Proving the ground-state spin of a complete bipartite graph of 2 and 6 sites as a hopping varies

The eight sites have one orbital each, and the 12 bonds are 2–3, 1–3, 1–4, 1–5, 1–6, 1–7, 1–8, 2–4, 2–5, 2–6, 2–7 and 2–8. The Hamiltonian is H = −t Σ hᵢⱼ + U Σ nᵢ↑nᵢ↓, where hᵢⱼ = Σσ (c†ᵢσ cⱼσ + h.c.) hops along a bond. Here t = 1 and U = 12, so energies are in units of t.

Let H(λ) be this Hamiltonian with the hopping on 1–3 multiplied by λ. E(S) is the finite model's lowest energy with seven electrons and total spin S. Which spin is lowest at each point of 1 ≤ λ ≤ 2?

Lower bounds are rounded down, intervals where the spin is proved are rounded inwards, and those that contain a crossing outwards. Percentages come from the printed intervals.

Values on a grid prove nothing in between, but each E is a minimum of functions linear in λ, and so is concave. It therefore lies above the chord through any two lower bounds, between their points, and below the straight line ⟨H(λ)⟩ of any one trial state, whose slope is that state's hopping energy on the scaled bonds per unit λ. The lower bounds below come from verified Cholesky factorizations (the numbers of multiplets are 2352 for S = 1/2 and 216 for S = 5/2; 17 s in all), and the lines from the lowest state at each point, rounded upwards.

λ | E(1/2) ≥ | line above E(1/2) | E(5/2) ≥ | line above E(5/2) | other spins ≥
1 | −3.8455 | −3.4619 − 0.3835λ | −3.7464 | −3.3491 − 0.3972λ | −3.8153
1.3 | −3.9789 | −3.3212 − 0.5058λ | −3.9466 | −2.9126 − 0.7952λ | −3.9669
1.4 | −4.0316 | −3.2645 − 0.5478λ | −4.0283 | −2.8551 − 0.8379λ | −4.0290
1.5 | −4.0885 | −3.202 − 0.5909λ | −4.1140 | −2.8009 − 0.8753λ | −4.0968
2 | −4.4414 | −2.7889 − 0.8262λ | −4.5913 | −2.5381 − 1.0265λ | −4.5106

The lines above E(5/2) from λ = 1.5 and 2 meet at λ ≈ 1.738095, at a height of −4.3223. The nearest rival chord, under the other spins, is at −4.2938 there and clears both ends too, so S = 5/2 on that whole interval. Between λ = 1.4 and 1.5, the chord under E(5/2) minus the line −3.2645 − 0.5478λ above E(1/2) goes from 0.00312 to −0.0278, which gives S = 1/2 from 1.4 up to 1.410. Between λ = 1.5 and 1.4, the chord under E(1/2) minus the line −2.8009 − 0.8753λ above E(5/2) goes from 0.02535 to −0.00528, which gives S = 5/2 from 1.5 down to 1.418. The points were chosen one at a time, each near the middle of a long stretch that was still open. Using every interval's chords and the lines from its two ends, they decide this much:

point added | proved | share of the range left open
1 and 2 | S = 1/2 on (1, 1.09); S = 5/2 on (1.76, 2) | 67%
1.5 | S = 1/2 on (1, 1.16); S = 5/2 on (1.45, 2) | 29%
1.3 | S = 1/2 on (1, 1.38); S = 5/2 on (1.43, 2) | 5.0%
1.4 | S = 1/2 on (1, 1.41); S = 5/2 on (1.413, 2) | 0.30%

The doublet and the sextet cross somewhere in 1.410 ≤ λ ≤ 1.413. At λ = 1.4 their lines' slopes are −0.5478 and −0.8379, so raising λ favours the sextet.